Anticommuting sets for the XY model in a field on an infinite stub chain

Each site has a spin ½ with Pauli matrices X, Y, Z, and a string is a product of these. H is the sum of h over all shifts of the site numbers by multiples of 3. Enclose the ground-state energy per cell, e₀, for
  (a) h = 3X₁X₂ + 3X₁X₃ − X₃X₄ + Y₁Y₂ − 2Y₁Y₃ − 2Y₃Y₄ − 5Z₁ − 5Z₂ − 2Z₃
  (b) h = −2X₁X₂ − 2X₁X₃ − 2X₃X₄ − Y₁Y₂ − 3Y₁Y₃ − 4Y₃Y₄ − 4X₁ − 4X₂ − X₃

Bounds are rounded outwards (lower ones down, upper ones up). Percentages come from the rounded numbers as printed.

(a) Giving each term its own lowest eigenvalue, e₀ ≥ −24. After averaging the state over shifts, a string and its shifts have the same mean. These terms anticommute:
  X₁X₂ with Y₁Y₃, Z₁, Z₂
  X₁X₃ with Y₁Y₂, Y₃Y₄, Z₁, Z₃
  X₃X₄ with Y₁Y₃, Z₃, Y₄Y₅, Y₄Y₆, Z₄
  Y₁Y₂ with Z₁, Z₂
  Y₁Y₃ with Z₁, Z₃
  Y₃Y₄ with Z₃, X₄X₅, X₄X₆, Z₄
A sum Σ aP of mutually anticommuting strings squares to Σ a², so it is at least −√(Σ a²). Splitting the terms into such groups,
  3X₁X₂ − 5Z₂ ≥ −√(9 + 25) = −√34
  −2Z₃ − 2Y₁Y₃ − X₃X₄ ≥ −√(4 + 4 + 1) = −3
  −5Z₄ − 2Y₃Y₄ + 3X₄X₆ ≥ −√(25 + 4 + 9) = −√38
  Y₁Y₂ ≥ −1
and e₀ ≥ −4 − √34 − √38 ≥ −15.9954.

Putting a = ⟨P⟩ gives Σ⟨P⟩² ≤ 1 on any such set. These inequalities can be added with weights, even where the sets overlap. The weighted sets
  5 × {X₁X₂, Z₂}
  1 × {Y₁Y₂, Z₂}
  1 × {X₁X₃, Y₁Y₂, Z₁}
  2 × {X₁X₂, Y₁Y₃, Z₁}
  2 × {X₃X₄, Y₁Y₃, Z₃}
  1 × {X₁X₃, Y₃Y₄, Z₃}
  4 × {Y₃Y₄, X₄X₆, Z₄}
add up to 7⟨X₁X₂⟩² + 6⟨X₁X₃⟩² + 2⟨X₃X₄⟩² + 2⟨Y₁Y₂⟩² + 4⟨Y₁Y₃⟩² + 5⟨Y₃Y₄⟩² + 7⟨Z₁⟩² + 6⟨Z₂⟩² + 3⟨Z₃⟩² ≤ 16. By Cauchy–Schwarz, with each squared coupling divided by its coefficient in that sum,
  ⟨h⟩² ≤ 16·(9/7 + 9/6 + 1/2 + 1/2 + 4/4 + 4/5 + 25/7 + 25/6 + 4/3) = 8208/35,
so e₀ ≥ −15.3139.

For an upper bound, start from the state with Z₁ = Z₂ = Z₃ = 1, repeated every three sites. With c = cos θ and s = sin θ, U = exp(iθG/2) has U†PU = cP + i·sPG if P anticommutes with G. Apply U, with all its repeats, in turn for
  G = X₁Y₃, c₁ = 4/5, s₁ = 3/5
  G = X₁Y₂, c₂ = 40/41, s₂ = 9/41
Only products of the fixed strings have nonzero means in the starting state, so ⟨X₁X₂⟩ = −s₂ = −9/41, ⟨X₁X₃⟩ = −s₁ = −3/5, ⟨X₃X₄⟩ = ⟨Y₃Y₄⟩ = 0, ⟨Y₁Y₂⟩ = c₁s₂ = 36/205, ⟨Y₁Y₃⟩ = s₁c₂ = 24/41, ⟨Z₁⟩ = c₁c₂ = 32/41, ⟨Z₂⟩ = c₂ = 40/41, ⟨Z₃⟩ = c₁ = 4/5. This gives ⟨h⟩ = 3·(−9/41) + 3·(−3/5) + 36/205 − 2·(24/41) − 5·(32/41) − 5·(40/41) − 2·(4/5) = −2836/205 ≤ −13.8341.

Hence −15.3139 ≤ e₀ ≤ −13.8341, a gap of 11% of the trial energy's depth below the spectrum's mean (at 0). A ring of 12 sites gives −14.037 (uncertified).

(b) Term by term, e₀ ≥ −23. These terms anticommute:
  X₁X₂ with Y₁Y₃
  X₁X₃ with Y₁Y₂, Y₃Y₄
  X₃X₄ with Y₁Y₃, Y₄Y₅, Y₄Y₆
  Y₁Y₂ with X₁, X₂
  Y₁Y₃ with X₁, X₃
  Y₃Y₄ with X₃, X₄X₅, X₄X₆, X₄
Grouping the terms,
  −4X₂ − Y₁Y₂ ≥ −√(16 + 1) = −√17
  −3Y₁Y₃ − 2X₃X₄ ≥ −√(9 + 4) = −√13
  −4X₄ − 4Y₃Y₄ ≥ −√(16 + 16) = −4√2
  −2X₁X₂ − X₃ − 2X₁X₃ ≥ −5 (term by term)
and e₀ ≥ −5 − 4√2 − √13 − √17 ≥ −18.3856.

The weighted sets
  7 × {Y₁Y₂, X₂}
  4 × {X₁X₂, Y₁Y₃}
  1 × {Y₁Y₃, X₁}
  4 × {X₃X₄, Y₁Y₃}
  4 × {X₁X₃, Y₃Y₄}
  2 × {Y₃Y₄, X₃}
  7 × {Y₃Y₄, X₄}
add up to 4⟨X₁X₂⟩² + 4⟨X₁X₃⟩² + 4⟨X₃X₄⟩² + 7⟨Y₁Y₂⟩² + 9⟨Y₁Y₃⟩² + 13⟨Y₃Y₄⟩² + 8⟨X₁⟩² + 7⟨X₂⟩² + 2⟨X₃⟩² ≤ 29. By Cauchy–Schwarz,
  ⟨h⟩² ≤ 29·(4/4 + 4/4 + 4/4 + 1/7 + 9/9 + 16/13 + 16/8 + 16/7 + 1/2) = 53621/182,
so e₀ ≥ −17.1646.

For an upper bound, start from the state with X₁ = X₂ = X₃ = 1, repeated every three sites. Apply U, with all its repeats, in turn for
  G = Y₃Z₄, c₁ = 12/13, s₁ = −5/13
  G = Z₁Y₃, c₂ = 40/41, s₂ = −9/41
Then ⟨X₁X₂⟩ = ⟨X₁⟩ = ⟨X₃⟩ = c₁c₂ = 480/533, ⟨X₁X₃⟩ = c₁² = 144/169, ⟨X₃X₄⟩ = c₂² = 1600/1681, ⟨Y₁Y₂⟩ = 0, ⟨Y₁Y₃⟩ = −c₁s₂ = 108/533, ⟨Y₃Y₄⟩ = −s₁c₂ = 200/533, ⟨X₂⟩ = 1. This gives ⟨h⟩ = −2·(480/533) − 2·(144/169) − 2·(1600/1681) − 3·(108/533) − 4·(200/533) − 4·(480/533) − 4 − 480/533 ≤ −16.0205.

Hence −17.1646 ≤ e₀ ≤ −16.0205, a gap of 7.1% of the trial energy's depth below the spectrum's mean (at 0). A ring of 12 sites gives −16.206.